The one-dimensional soft-Coulomb model of [He–He–H–H–H]³⁺

Four electrons on a continuous line repel by w(r) = 1/√(r² + 1), in atomic units. Fixed nuclei of charges 2, 2, 1, 1 and 1 at x = −8, −4, 0, 4 and 8 attract each with v(x) = −2/√((x + 8)² + 1) − 2/√((x + 4)² + 1) − 1/√(x² + 1) − 1/√((x − 4)² + 1) − 1/√((x − 8)² + 1). E is the lowest singlet, and E′ the lowest triplet. Nuclear repulsion is not included.

Bounds, including those on v, orbital energies and Onsager's cost, are rounded outwards (lower ones down, upper ones up). Gaps and the percentage recovered come from the printed numbers.

Cutting the line at ±16 with Neumann conditions can only lower E, and v ≥ −0.569 outside. With one, two, three or four electrons out there, their repulsion dropped and the rest bounded as below, the energy is at least −5.969 − 0.569 = −6.538, −4.470 − 2 × 0.569 = −5.608, −2.464 − 3 × 0.569 = −4.171 or −4 × 0.569 = −2.276. So a lower bound for |x| < 16 holds on the whole line, up to −6.538.

At the nuclei, v(−8) = −2 − 2/√17 − 1/√65 − 1/√145 − 1/√257 = −2.755, v(−4) = −2/√17 − 2 − 1/√17 − 1/√65 − 1/√145 = −2.935, v(0) = −2/√65 − 2/√17 − 1 − 1/√17 − 1/√65 = −2.100, v(4) = −2/√145 − 2/√65 − 1/√17 − 1 − 1/√17 = −1.899 and v(8) = −2/√257 − 2/√145 − 1/√65 − 1/√17 − 1 = −1.657. Inside the cuts, orbitals 1 to 6 have energies of at least −2.464, −2.269, −1.875, −1.720, −1.601, −1.431. Dropping w gives E ≥ −2 × 2.464 − 2 × 2.269 = −9.466.

Onsager: w is positive definite, so the four electrons with countercharges 1.1, 1.2, 0.5, 0.4 and 0.2 at −8, −4, 0, 4 and 8 have energy ≥ 0, self-terms included. In place of their repulsion, v becomes −0.9/√((x + 8)² + 1) − 0.8/√((x + 4)² + 1) − 0.5/√(x² + 1) − 0.6/√((x − 4)² + 1) − 0.8/√((x − 8)² + 1), at a cost of ½(4 + 1.1² + 1.2² + 0.5² + 0.4² + 0.2²)w(0) + 2.2w(4) + 1.13w(8) + 0.68w(12) + 0.22w(16) ≤ 4.294. The new levels inside the cuts give E ≥ −2 × 1.057 − 2 × 0.945 − 4.294 = −8.298, recovering 52% of w's effect (about 2.23).

A preliminary trial state gives E ≤ −7.21. Bazley's inequality w ≥ P[P(w + c)⁻¹P]⁻¹P − c holds for any projection P and shift c > 0. If P keeps the orbital products with energy under the cutoff −7.21 + 6c, all others stay at or above −7.21, and a finite matrix gives the bound. Projected singly, the pairs in the orbitals (1,1,2,2), even or odd under exchange, would trade means for harmonic means:
pair | number | ⟨w⟩ | 1/⟨1/(w + 0.05)⟩ − 0.05
(1,1) even | 1 | 0.684 | 0.582
(1,2) odd | 3 | 0.365 − 0.072 ≈ 0.293 | 0.267
(1,2) even | 1 | 0.365 + 0.072 ≈ 0.437 | 0.336
(2,2) even | 1 | 0.660 | 0.515
First order is about −9.466 + 0.684 + 3 × 0.293 + 0.437 + 0.660 ≈ −6.806. The cutoff −6.91 keeps 295 singlets and gives −7.243. The best trial state's main configurations in the first eight orbitals have these uncertified weights.
orbitals | energy | in that matrix's lowest state | in the best trial state
(1,1,2,5) | −2 × 2.464 − 2.269 − 1.601 = −8.798 | 0.5364 | 0.5256
(1,1,2,4) | −2 × 2.464 − 2.269 − 1.720 = −8.917 | 0.2141 | 0.2108
(1,1,2,3) | −2 × 2.464 − 2.269 − 1.875 = −9.072 | 0.1002 | 0.0995
(1,2,3,5) | −2.464 − 2.269 − 1.875 − 1.601 = −8.209 | 0.0467 | 0.0528
(1,1,2,6) | −2 × 2.464 − 2.269 − 1.431 = −8.628 | 0.0220 | 0.0214
(1,1,4,4) | −2 × 2.464 − 2 × 1.720 = −8.368 | 0.0100 | 0.0101
(1,2,3,4) | −2.464 − 2.269 − 1.875 − 1.720 = −8.328 | 0.0085 | 0.0093
all others | – | 0.0621 | 0.0705

Rayleigh–Ritz with walls at ±16 gives upper bounds, and gaps are relative to w's effect, 2.23.
c | cutoff | Neumann states | lower | upper | gap | time
0.05 | −6.91 | 295 | −7.243 | −7.228 | 0.67% | 0.30 s
0.2 | −6.01 | 998 | −7.2357 | −7.2312 | 0.20% | 1.4 s
So −7.2357 ≤ E ≤ −7.2312. The trial state has ⟨Σw⟩ ≈ 1.52 and largest natural occupations 1.962, 1.113, 0.883, 0.027, with 1.117, 1.738, 0.285, 0.749 and 0.111 electrons nearest to x = −8, −4, 0, 4 and 8.

The same method encloses the other state.
state | bound without w (inside the cuts) | main orbitals and weight | lower | upper | minus E
lowest triplet | −9.072 | (1,1,2,5), 54% | −7.2353 | −7.2308 | [−0.0041, 0.0049]

Moving the five nuclei gives:
spacings | nuclear repulsion | that plus E | E′ − E (≥ 0 by Lieb–Mattis)
3, 3, 3, 3 | 8w(3) + 5w(6) + 4w(9) + 2w(12) = 3.9596 | [−4.2232, −4.2192] | [0.0013, 0.0112]
3.5, 3.5, 3.5, 3.5 | 8w(3.5) + 5w(7) + 4w(10.5) + 2w(14) = 3.4266 | [−4.2237, −4.2179] | [0, 0.0082]
4, 4, 4, 4 | 8w(4) + 5w(8) + 4w(12) + 2w(16) = 3.017397 | [−4.2184, −4.2138] | [0, 0.0049]
4.5, 4.5, 4.5, 4.5 | 8w(4.5) + 5w(9) + 4w(13.5) + 2w(18) = 2.6940 | [−4.2190, −4.2090] | [0, 0.0100]
5.5, 5.5, 5.5, 5.5 | 8w(5.5) + 5w(11) + 4w(16.5) + 2w(22) = 2.2166 | [−4.224, −4.211] | [0, 0.015]